Temple and Schur bounds for V₅ as an edge-capped square

All 5 sites are V⁴⁺ (s = 1/2). H = Σ J Sᵢ·Sⱼ over 6 bonds (model values, cm⁻¹):
J = 120 on 1–2, 1–4, 2–3, 3–4
J = 40 on 2–5
J = 30 on 1–5
Bound E(S), the lowest energy of total spin S, and find the ground state's spin.

Bounds are rounded outwards (lower ones down, upper ones up), and the terms of Schur's sum are rounded up. Errors and differences come from the printed numbers.

With S(…) summing spins, H is H₀ = 120 S(1,3)·S(2,4) plus V = 30 S₁·S₅ + 40 S₂·S₅. If S(1,3), S(2,4) and S(1,2,3,4) have spins a, b and c, H₀ has Kambe's levels ε = −60 a(a+1) − 60 b(b+1) + 60 c(c+1). Piece by piece,
  30 S₅·S(1,2) ≥ −30×(1/2)×(1 + 1) = −30
  10 S₂·S₅ ≥ −10×(1/2)×(1/2 + 1) = −7.5
Pairs in several pieces get their full J: 30 + 10 = 40 on 2–5. So V ≥ −30 − 7.5 = −37.5.

By Weyl, a sector's nth level is at least its nth ε − 37.5; ρ is this bound for n = 2. Its first Kambe state has ⟨H⟩ = η ≥ E, where each bond of V adds J × projection factors × the dot product of the groups it joins. V's squared elements w to other states follow from 6j symbols, and only nonzero ones are listed. Temple gives E ≥ η − Σw/(ρ − η) if η < ρ. The Schur complement gives E ≥ L if L < ρ and Σ w/(ε − 37.5 − L) ≤ η − L.

S = 1/2, 5 multiplets: (a, b, c) = (1, 1, 0) at ε = −240, (1, 1, 1) at −120, (0, 0, 0) at 0, (0, 1, 1) at 0, …
  η = −240 + 0 + 0 = −240, and ρ = −157.5.
  To (1, 1, 1) at −120: w = (30 − 40)²×1/8 = 12.5
  To (0, 1, 1) at 0: w = 30²×1/16 = 56.25
  To (1, 0, 1) at 0: w = 40²×1/16 = 100
  Temple: E ≥ −240 − 168.75/82.5 ≥ −242.046.
  Schur: L = −240.918 works, as 12.5/83.418 + 56.25/203.418 + 100/203.418 ≤ 0.14985 + 0.27653 + 0.4916 = 0.91798 ≤ 0.918.

S = 3/2, 4 multiplets: (a, b, c) = (1, 1, 1) at ε = −120, (0, 1, 1) at 0, (1, 0, 1) at 0, (1, 1, 2) at 120.
  η = −120 + 30×(1/4)×(1/2) + 40×(1/4)×(1/2) = −111.25, and ρ = −37.5.
  To (0, 1, 1) at 0: w = 30²×1/32 = 28.125
  To (1, 0, 1) at 0: w = 40²×1/32 = 50
  To (1, 1, 2) at 120: w = (30 − 40)²×5/64 = 7.8125
  Temple: E ≥ −111.25 − 85.9375/73.75 ≥ −112.416.
  Schur: L = −112.335 works, as 28.125/74.835 + 50/74.835 + 7.8125/194.835 ≤ 0.3759 + 0.6682 + 0.0401 = 1.0842 ≤ 1.085.

Diagonalization certifies −240.8449 ≤ E(1/2) ≤ −240.8448. Errors from that upper end, relative to η − E ≈ −240 + 240.8448 = 0.8448, with Schur and Ritz keeping the lowest Kambe states exactly:
  Weyl: ≥ −277.5 (4339%)
  Temple: ≥ −242.046 (142%)
  1 state: ≥ −240.918 (8.7%), ≤ −240 (100%)
  2 states: ≥ −240.913 (8.1%), ≤ −240.121 (86%)
With the true second level, about −139.88, in place of ρ, Temple's formula would give −240 − 168.75/100.12 ≈ −241.685, an error of 99.5%.

For other spins Weyl gives E(5/2) ≥ 82.5 from (1, 1, 2). So S = 1/2 is lowest, by between −112.335 + 240.8448 = 128.5098 and −111.25 + 240.8449 = 129.5949 cm⁻¹.